Band minimum with anisotropic spin–orbit coupling, in a rectangular lattice with plane group p2gg

A spin-½ particle in the infinite plane has H = p² + 1.5 p₁σy − 0.75 p₂σx + V, where p₁ and p₂ are the components of −i∇ along ∇x and across it (on the side of ∇y), and

V = 0.8 C₁ + 0.8 C₂
C₁ = cos x cos y
C₂ = sin 2x sin y

The coordinates are the phases bᵢ·r of the cell's reciprocal basis, so ∇² = ∂x² + 1.5∂y², with energies in units of ħ²b₁²/2m. Reciprocal vectors G = (h, j) have integer entries, and |G|² = h² + 1.5j². Bound its least energy E₁ over all Bloch vectors.

Bounds are rounded outwards (lower ones down, upper ones up), and squared distances are rounded up. Percentages come from the printed numbers.

Term by term V ≥ −(0.8×1 + 0.8×1) = −1.6, and subdividing the cell proves V ≥ v = −1.01. First bound E₀, the least energy of p² + V, whose eigenfunction is positive and so fully symmetric.

function | t = p² | mean square
f₁ = 1 | 0 | 1
f₂ = cos x cos y | 2.5 | 1/4
f₃ = cos 2x | 4 | 1/2
f₄ = sin 2x sin y | 5.5 | 1/4
f₅ = cos 2y | 6 | 1/2
f₆ = sin x sin 2y | 7 | 1/4
f₇ = cos 2x cos 2y | 10 | 1/4
f₈ = sin 3x sin 2y | 15 | 1/4

C₁f₁ = f₂
C₂f₁ = f₄
Vf₁ = 0.8 f₂ + 0.8 f₄
C₁f₂ = (1/4) f₁ + (1/4) f₃ + (1/4) f₅ + (1/4) f₇
C₂f₂ = (1/4) f₆ + (1/4) f₈
Vf₂ = 0.2 f₁ + 0.2 f₃ + 0.2 f₅ + 0.2 f₆ + 0.2 f₇ + 0.2 f₈

Orthogonal to f₁ and f₂, p² + V ≥ t + v ≥ 4 − 1.01 = 2.99. So E = −0.098 is a lower bound if the Schur complement of p² + V − E on f₁ and f₂ is nonnegative. Each other function lowers that by at most the product of its couplings over t + v − E, which leaves [[a, b], [b, c]], with
a = 0.098 − 0.16/4.588 ≥ 0.0631
c = 0.6495 − 0.02/3.088 − 0.02/5.088 − 0.01/6.088 − 0.01/9.088 − 0.01/14.088 ≥ 0.6356
b = 0.2
As a > 0 and ac ≥ b², E₀ ≥ −0.098. From above, f₁ + u f₂ has energy (0.4 u + 0.625 u²)/(1 + 0.25 u²), and u = −0.31 gives E₀ ≤ −0.062. More functions give −0.0915 ≤ E₀ ≤ −0.0914.

Without V the least energy is min [p² − 1.5 |p|] = −0.5625, so E₁ ≥ −1.573. Multiplying the minimizing spinor plane wave by that eigenfunction gives E₁ ≤ E₀ − 0.5625 ≤ −0.653. Completing squares, H = (p₁ + 0.75σy)² + (p₂ − 0.375σx)² − 0.703125 + V. A gauge field, even a matrix one, can't bring the kinetic energy below that of the spinor's modulus, so this diamagnetic inequality gives E₁ ≥ E₀ − 0.703125 ≥ −0.795. Or give a share s of p² to the spin terms and the rest to V, and add the two parts' least energies. These rows include the best of s = 0.1, 0.2, …, 0.9:

s | spin part ≥ | lattice part ≥ | E₁ ≥
0.6 | −0.938 | −0.212 | −1.150
0.8 | −0.704 | −0.352 | −1.056

V's symmetries, with the spin turned to match, and time reversal leave 1/4 of the zone, a quadrilateral with corners Γ = (0, 0), X = (1/2, 0), Y = (0, 1/2) and S = (1/2, 1/2). Keep 82 spinor waves, and use H ≥ p² − 1.5 |p| − 1.01 on the rest, with |p| ≥ |G| − max |k|, in a Schur complement at energy 0.7, to get a lower matrix. Cut the domain into cells, and let μ be the lower matrix's least eigenvalue at k, which is at most the lowest band there. For any point c, μ − |k − c|² is concave in k, so its least value at the corners bounds the whole cell. With rounded entries, eight triangles give E₁ ≥ −0.668:

corners | μ there | c | squared distance to c | least difference
Γ, Y, (1/4, 1/4) | −0.608, −0.392, −0.599 | (0.12, 0.12) | 0.036, 0.231, 0.043 | −0.644
Γ, (1/4, 0), (1/8, 1/8) | −0.608, −0.664, −0.634 | (0.24, 0.01) | 0.058, 0.001, 0.034 | −0.668
(1/8, 1/8), (1/4, 0), (1/4, 1/8) | −0.634, −0.664, −0.648 | (0.24, 0.02) | 0.030, 0.001, 0.017 | −0.665
(1/8, 1/8), (1/4, 1/8), (1/4, 1/4) | −0.634, −0.648, −0.599 | (0.24, 0.12) | 0.014, 0.001, 0.026 | −0.649
(1/4, 0), (3/8, 1/8), (1/4, 1/4) | −0.664, −0.634, −0.599 | (0.25, 0.04) | 0.003, 0.027, 0.067 | −0.667
(1/4, 0), X, (3/8, 1/8) | −0.664, −0.605, −0.634 | (0.26, 0.01) | 0.001, 0.058, 0.034 | −0.668
(1/4, 1/4), Y, S | −0.599, −0.392, −0.391 | (1/4, 1/4) | 0, 0.157, 0.157 | −0.599
(1/4, 1/4), X, S | −0.599, −0.605, −0.391 | (0.38, 0.12) | 0.043, 0.036, 0.231 | −0.642

Ritz's value at (1/4, 0) gives E₁ ≤ −0.66363. The slack is the distance to the best upper bound, as a share of E₀ − E₁ ≈ 0.572. Now bisect the worst cell repeatedly, each half keeping its parent's bound if that is better. Here the corner values and distances aren't rounded.

method | E₁ ≥ | slack | time
diamagnetic | −0.795 | 23% | –
sharing, s = 0.8 | −1.056 | 69% | –
two triangles | −0.686 | 3.9% | 11 ms
eight triangles | −0.6660 | 0.41% | 66 ms
30 triangles | −0.66384 | 0.037% | 0.3 s

So −0.66384 ≤ E₁ ≤ −0.66363. At Γ the band is at least −0.608, so the minimum isn't there. The spin terms gain between 1.01 and 1.02 times what they do without V. At other couplings:

spin–orbit terms times | E₀ − E₁ | without V | a near-best k
0.5 | [0.143, 0.144] | 0.141 | (0.38, 0)
1 | [0.572, 0.573] | 0.563 | (0.25, 0)
1.5 | [1.281, 1.282] | 1.266 | (0.13, 0)